Consistent marginals for the spin-½ XYZ chain with a field along x

Each site n ∈ ℤ has a spin Sₙ of length ½ (ħ = 1), and

H = Σₙ [−SˣₙSˣₙ₊₁ − 0.5 SʸₙSʸₙ₊₁ − 2 SᶻₙSᶻₙ₊₁ − 0.25 Sˣₙ].

Bound the ground-state energy per site, e, by requiring a cluster's density matrix to look translation invariant.

Gaps and percentages come from the printed, rounded numbers.

On S₁S₂S₃, sharing each term equally among its copies gives

K = −(1/2) (Sˣ₁Sˣ₂ + Sˣ₂Sˣ₃) − (1/4) (Sʸ₁Sʸ₂ + Sʸ₂Sʸ₃) − Sᶻ₁Sᶻ₂ − Sᶻ₂Sᶻ₃ − (1/12) (Sˣ₁ + Sˣ₂ + Sˣ₃),

whose translates add up to H. The lowest of the 8 levels of K is −0.562345. The lowest is a root of 2304λ³ + 96λ² − 872λ − 111. So e ≥ −0.56235 (bounds are verified and rounded outwards). Averaged over translations, the true state has the same reduced density matrix (marginal) on S₁S₂ and S₂S₃, and minimizing ⟨K⟩ under that condition raises the bound to −0.55382. To see what matters, each row below requires one more operator to have the same mean on all its copies in the cluster. Each was picked for its gain and simplicity, from up to 13 tried at that step.

operator | copies' means in the previous optimal density matrix | e ≥ | part of the full gain so far
Sˣₙ | 0.265, 0.194, 0.265 | −0.55382 | 100%

The multipliers of these conditions add terms that cancel between translates. Rounded, they give the certificate

K′ = −0.5 Sˣ₁Sˣ₂ − 0.5 Sˣ₂Sˣ₃ − 0.25 Sʸ₁Sʸ₂ − 0.25 Sʸ₂Sʸ₃ − Sᶻ₁Sᶻ₂ − Sᶻ₂Sᶻ₃ − 0.25 Sˣ₂.

The lowest of the 8 levels of K′ is −0.554403. The lowest is a root of 256λ³ + 32λ² − 88λ − 15. So e ≥ −0.55441. The last row's −0.55382 uses the multipliers before rounding, in a separate certificate.

On S₁…S₄, equal shares give −0.55099, and equal marginals on S₁S₂S₃ and S₂S₃S₄ give −0.54180.

operator | copies' means in the previous optimal density matrix | e ≥ | part of the full gain so far
SˣₙSˣₙ₊₁ | 0.148, 0.082, 0.148 | −0.54446 | 71%
SʸₙSʸₙ₊₁ | −0.072, −0.080, −0.072 | −0.54180 | 100%

Rounded, the multipliers of these conditions give

K″ = 0.06 Sˣ₁Sˣ₂ − 1.12 Sˣ₂Sˣ₃ + 0.06 Sˣ₃Sˣ₄ + 0.08 Sʸ₁Sʸ₂ − 0.66 Sʸ₂Sʸ₃ + 0.08 Sʸ₃Sʸ₄ − 0.66 Sᶻ₁Sᶻ₂ − 0.68 Sᶻ₂Sᶻ₃ − 0.66 Sᶻ₃Sᶻ₄ − 0.06 Sˣ₁ − 0.065 Sˣ₂ − 0.065 Sˣ₃ − 0.06 Sˣ₄.

The lowest of the 16 levels of K″ is −0.541832. So e ≥ −0.54184. The last row's −0.54180 uses the multipliers before rounding, in a separate certificate.

Matrix-product states of bond dimension χ give e ≤ −0.5267 (χ = 2) and −0.5268 (χ = 4 to 32). The best product state found has −0.5156, so the correlation energy is about 0.0112. The table's three lower bounds impose no condition, equal means for the terms of H, and equal marginals. The gap from the third to −0.5268 is given relative to the correlation energy.

cluster | states | no condition | terms of H | marginals | gap | time
S₁S₂ | 4 | −0.646 | −0.646 | −0.646 | 11× | 0.01 s
S₁S₂S₃ | 8 | −0.56235 | −0.55382 | −0.55382 | 241% | 0.02 s
S₁…S₄ | 16 | −0.55099 | −0.54180 | −0.54180 | 134% | 0.02 s
S₁…S₅ | 32 | −0.543 | −0.5342 | −0.5342 | 66% | 0.04 s
S₁…S₆ | 64 | −0.539 | −0.5313 | −0.5313 | 40% | 0.1 s
S₁…S₇ | 128 | −0.5356 | −0.5295 | −0.5295 | 24% | 3 s

Hence −0.5295 ≤ e ≤ −0.5268. The lower bound comes from the marginals on S₁…S₇, by a separate certificate that is not printed. On S₁…S₇, operators outside H add nothing to the digits of −0.5295.

uncertified mean | optimum on 3 spins | on 7 | trial state
SˣₙSˣₙ₊₁ | 0.115 | 0.075 | 0.060
SʸₙSʸₙ₊₁ | −0.074 | −0.048 | −0.039
SᶻₙSᶻₙ₊₁ | 0.209 | 0.218 | 0.224
Sˣₙ | 0.230 | 0.170 | 0.150

The optimum has entropy under 0.01 bits on S₁S₂S₃ but 0.84 on S₁S₂, a drop that no translation-invariant state can have. On S₁…S₇ the drop is 0.91 bits.

With coefficient g on O = Sˣₙ, equal marginals within S₁…S₆ and freshly optimized trial states with χ ≤ 16 give:

g | e ≥ | e ≤ | product state | gap | ⟨O⟩ at the optimum | in the trial state
−0.125 | −0.5150 | −0.5129 | −0.5039 | 23% | 0.085 | 0.073
−0.25 | −0.5313 | −0.5268 | −0.5156 | 40% | 0.176 | 0.150
−0.375 | −0.5590 | −0.5510 | −0.5352 | 51% | 0.266 | 0.241
−0.5 | −0.5970 | −0.5892 | −0.5625 | 29% | 0.339 | 0.360
−0.75 | −0.6935 | −0.6901 | −0.6406 | 6.9% | 0.421 | 0.432